Temple and Schur bounds for Mn₄ as a butterfly

All 4 sites are Mn²⁺ (s = 5/2). H = Σ J Sᵢ·Sⱼ over 5 bonds (model values, cm⁻¹):
J = 8 on 1–3
J = 6 on 1–4, 2–4
J = 4 on 1–2, 2–3
Bound E(S), the lowest energy of total spin S, and find the ground state's spin.

Bounds are rounded outwards (lower ones down, upper ones up), and the squared elements w and the terms of Schur's sum are rounded up. Errors and differences come from the printed numbers.

With S(…) summing spins, H is H₀ = 6 S₁·S(3,4) + 4 S(1,3,4)·S₂ plus V = 2 S₁·S₃ + 2 S₂·S₄. If S(3,4) and S(1,3,4) have spins a and b, H₀ has Kambe's levels ε = −3 a(a+1) + b(b+1) + 2 S(S+1) − 43.75. Piece by piece,
  2 S₁·S₃ ≥ −2×(5/2)×(5/2 + 1) = −17.5
  2 S₂·S₄ ≥ −2×(5/2)×(5/2 + 1) = −17.5
So V ≥ −17.5 − 17.5 = −35.

By Weyl, a sector's nth level is at least its nth ε − 35; ρ is this bound for n = 2. Its first Kambe state has ⟨H⟩ = η ≥ E, where each bond of V adds J × projection factors × the dot product of the groups it joins. V's squared elements w to other states follow from 6j symbols, and only nonzero ones are listed. Temple gives E ≥ η − Σw/(ρ − η) if η < ρ. The Schur complement gives E ≥ L if L < ρ and Σ w/(ε − 35 − L) ≤ η − L.

S = 0, 6 multiplets: (a, b) = (5, 5/2) at ε = −125, (4, 5/2) at −95, (3, 5/2) at −71, (2, 5/2) at −53, …
  η = −125 + 2×(1/2)×(−15) + 2×(6/7)×(−35/4) = −155, and ρ = −130.
  To (4, 5/2) at −95: w = (2 + 2)²×275/144 < 30.56
  Temple: E ≥ −155 − 30.56/25 ≥ −156.223.
  Schur: L = −156.168 works, as 30.56/26.168 ≤ 1.1679 ≤ 1.168.

S = 1, 15 multiplets: (a, b) = (5, 5/2) at ε = −121, (5, 7/2) at −114, (4, 3/2) at −96, (4, 5/2) at −91, …
  η = −121 + 2×(1/2)×(−15) + 2×(6/7)×(−31/4) = −1045/7, between −149.2858 and −149.2857, and ρ = −149.
  To (5, 7/2) at −114: w = 2²×75/98 < 3.062
  To (4, 3/2) at −96: w = 2²×77/54 < 5.704
  To (4, 5/2) at −91: w = (35×2 + 31×2)²×11/7056 < 27.17
  To (4, 7/2) at −84: w = 2²×25/2646 < 0.0378
  Temple: E ≥ −149.2858 − 35.9738/0.2857 ≥ −275.201, worse than Weyl's −156.
  Schur: L = −151.737 works, as 3.062/2.737 + 5.704/20.737 + 27.17/25.737 + 0.0378/32.737 ≤ 1.1188 + 0.2751 + 1.0557 + 0.0012 = 2.4508 ≤ 2.4512.

Diagonalization certifies −155.77668 ≤ E(0) ≤ −155.77667. Errors from that upper end, relative to η − E ≈ −155 + 155.77667 = 0.77667, with Schur and Ritz keeping the lowest Kambe states exactly:
  Weyl: ≥ −160 (544%)
  Temple: ≥ −156.223 (57%)
  1 state: ≥ −156.168 (50%), ≤ −155 (100%)
  2 states: ≥ −155.789 (1.6%), ≤ −155.749 (3.6%)
  3 states: ≥ −155.77699 (0.041%), ≤ −155.77591 (0.098%)
Second-order perturbation theory, −155 − 30.56/30 ≈ −156.019, is too low by 31% of η − E.

For other spins Weyl gives E(2) ≥ −148 from (5, 5/2), E(3) ≥ −136 from (5, 5/2), E(4) ≥ −120 from (5, 5/2), and no less for the rest. So S = 0 is lowest, by between −151.737 + 155.77667 = 4.03967 and −149.2857 + 155.77668 = 6.49098 cm⁻¹.